Random isotopes in a harmonic diamond lattice: the zero-point energy

Atoms of mass 1 on an infinite diamond lattice move in three dimensions. A spring along the unit vector d costs ½K(d·(x_i − x_j))², with K = 3 to first neighbours (2 springs per atom) and K = 1 to second neighbours (6 springs per atom). Independently, with probability 1/2, each atom has its mass multiplied by 9.
Bound the quantum ground-state energy per atom, e, with ħ = 1.

Bounds and ranges, including those in percent, are rounded outwards (lower ends down, upper ends up). Gaps and other percentages come from the printed bounds.

Let ξ = 1 or 1/9 be the factor on an atom's inverse mass, so that ξ_k = ⟨ξᵏ⟩ = 5/9, 41/81, 365/729, 3281/6561. With D the force-constant matrix in mass-weighted coordinates, e = ½ tr √D per atom. This is 4.06285 to 4.06369 if every ξ = 1, and 1.35428 to 1.35457 if every ξ = 1/9. It is jointly concave in the ξ's and, as a trace norm, jointly convex in their square roots. By Jensen's inequality, the uniform crystal with ξ = 5/9 gives e ≤ 3.0289, and that with ξ = 4/9 = ⟨√ξ⟩² gives e ≥ 2.7085. The latter is also the energy of two pure domains, up to rounding.

At most μ₀ = 3 modes per atom can have ω > 0. The moments μ_k = tr Dᵏ per atom are sums over closed walks on the atoms. Staying has the matrix weight Σ K ddᵀ/m, and stepping along a spring −K ddᵀ/m. Using one atom j times brings a factor ξ_j:
μ₁ = 24ξ₁ = 40/3
μ₂ = 192ξ₂ + 48ξ₁² = 112
μ₃ = 1536ξ₃ + 1152ξ₁ξ₂ − 66ξ₁³ = 262850/243
μ₄ = 12288ξ₄ + 12288ξ₁ξ₃ + 6480ξ₂² − 1248ξ₁²ξ₂ + 105ξ₁⁴ = 24140611/2187

Now 2e sums ω over the modes, and μ_k sums ω²ᵏ. By Hölder's inequality, e ≤ ½√(μ₀μ₁) ≤ 3.1623 and e ≥ ½√(μ₁³/μ₂) ≥ 2.3002. Polynomials that are nonnegative for ω ≥ 0 and have no odd power beyond ω, summed over the modes, do better:
(ω − 1)²(ω − 3)²(ω² + 8ω + 19) = ω⁶ − 23ω⁴ + 235ω² − 384ω + 171 ≥ 0, so 768e ≤ 171μ₀ + 235μ₁ − 23μ₂ + μ₃, or e ≤ 2.8022.
ω(ω − 2)²(ω − 3.5)²(596ω³ + 6556ω² + 25589ω + 37268) = 596ω⁸ − 20154ω⁶ + 246757.25ω⁴ − 1615775ω² + 1826132ω ≥ 0, so 3652264e ≥ 1615775μ₁ − 246757.25μ₂ + 20154μ₃ − 596μ₄, or e ≥ 2.4993.

Such polynomials with n double roots need the moments up to μ_2n, and the best roots are Gauss nodes. The moments are exact, from an expansion in the fluctuations of ξ with the listed number of terms.
n | μ_2n/μ_(2n−1) | terms | e ≥ | e ≤ | gap/upper bound | seconds from n − 1 to n
2 | 10.2 | 13360 | 2.521 | 2.793 | 9.7% | 0.04
3 | 10.8 | 206356 | 2.643 | 2.746 | 3.8% | 0.8
4 | 11.2 | 2943276 | 2.6870 | 2.7358 | 1.8% | 12
The moments haven't caught up with the lower bound from uniform crystals, and 2.7085 ≤ e ≤ 2.7358.

The random mixture lies at most 1.1% above two pure domains. At other probabilities, with n = 3 or the domains for the lower bound:
probability | μ₁ | μ₂ | e ≥ | e ≤ | excess over domains
0.1 | 328/15 | 212.88 | 3.7919 (domains) | 3.8135 | at most 0.57%
0.25 | 56/3 | 4688/27 | 3.385 (domains) | 3.419 | at most 0.99%
0.75 | 8 | 496/9 | 2.031 (domains) | 2.067 | at most 1.8%
0.9 | 4.8 | 1744/75 | 1.625 (domains) | 1.656 | at most 1.9%